Testing whether energies add for a quartic-plus-sextic potential in two dimensions

A particle in two dimensions has H = −∇² + V with V = r⁶ + r⁴/2 (ħ²/2m = 1). E₀ is its lowest energy with angular momentum ℓ = 1. Writing ψ = re^(iθ)f(r) makes f a radial function in 4 dimensions, with ∇²f = f″ + 3f′/r and weight r³. Let e₁ and e₂ be the corresponding energies with V replaced by V₁ = r⁶ and by V₂ = r⁴/2. Prove or refute the claim E₀ ≥ e₁ + e₂.

Bounds are rounded outwards (lower ones down, upper ones up). Percentages and bounds on e₁ + e₂ come from the rounded numbers as printed.

Adding the two Hamiltonians counts the kinetic energy twice, so the claim is not automatic. For real W(r), integrating ‖f′ + Wf‖² by parts gives H = A†A + U, with A = d/dr + W and U = V + div W − W², where div W = W′ + 3W/r (it is enough to treat f that vanish near r = 0). As A†A ≥ 0, H ≥ inf U, and a number lies under U if the difference can be written with no negative term.

For V₁. With W = ar, U = r⁶ − a²r² + 4a, and inf U is largest near a = 1.86. For W = 2r,
  div W = 8 and W² = 4r²
  U = r⁶ − 4r² + 8
  U − 39/8 = r⁶ − 4r² + 25/8 = r²(r² − 1)² + 2(r² − 5/4)² ≥ 0
so e₁ ≥ 39/8 > 4.87.

For V₂. With W = ar, U = r⁴/2 − a²r² + 4a, and inf U is largest near a = 1.26. For W = 4r/3,
  div W = 16/3 and W² = 16r²/9
  U = r⁴/2 − 16r²/9 + 16/3
  U − 15/4 = r⁴/2 − 16r²/9 + 19/12 = (1/2)(r² − 16/9)² + 1/324 ≥ 0
so e₂ ≥ 15/4 = 3.75.

For V. The state f = e^(−ar²/2) has ⟨rⁿ⁺²⟩/⟨rⁿ⟩ = (n + 4)/(2a), and kinetic energy 2a. So ⟨H⟩ = 2a + 24/a³ + 3/a², which has a minimum near a = 2.57, and a = 5/2 gives E₀ ≤ 5 + 192/125 + 12/25 = 877/125 < 7.02.

So E₀ ≤ 7.02 < 8.62 ≤ e₁ + e₂, and the claim is false. Numerically (uncertified) e₁ ≈ 6.298, e₂ ≈ 4.281 and E₀ ≈ 6.797, so the sum is off by 56% of the height above the bottom of the well.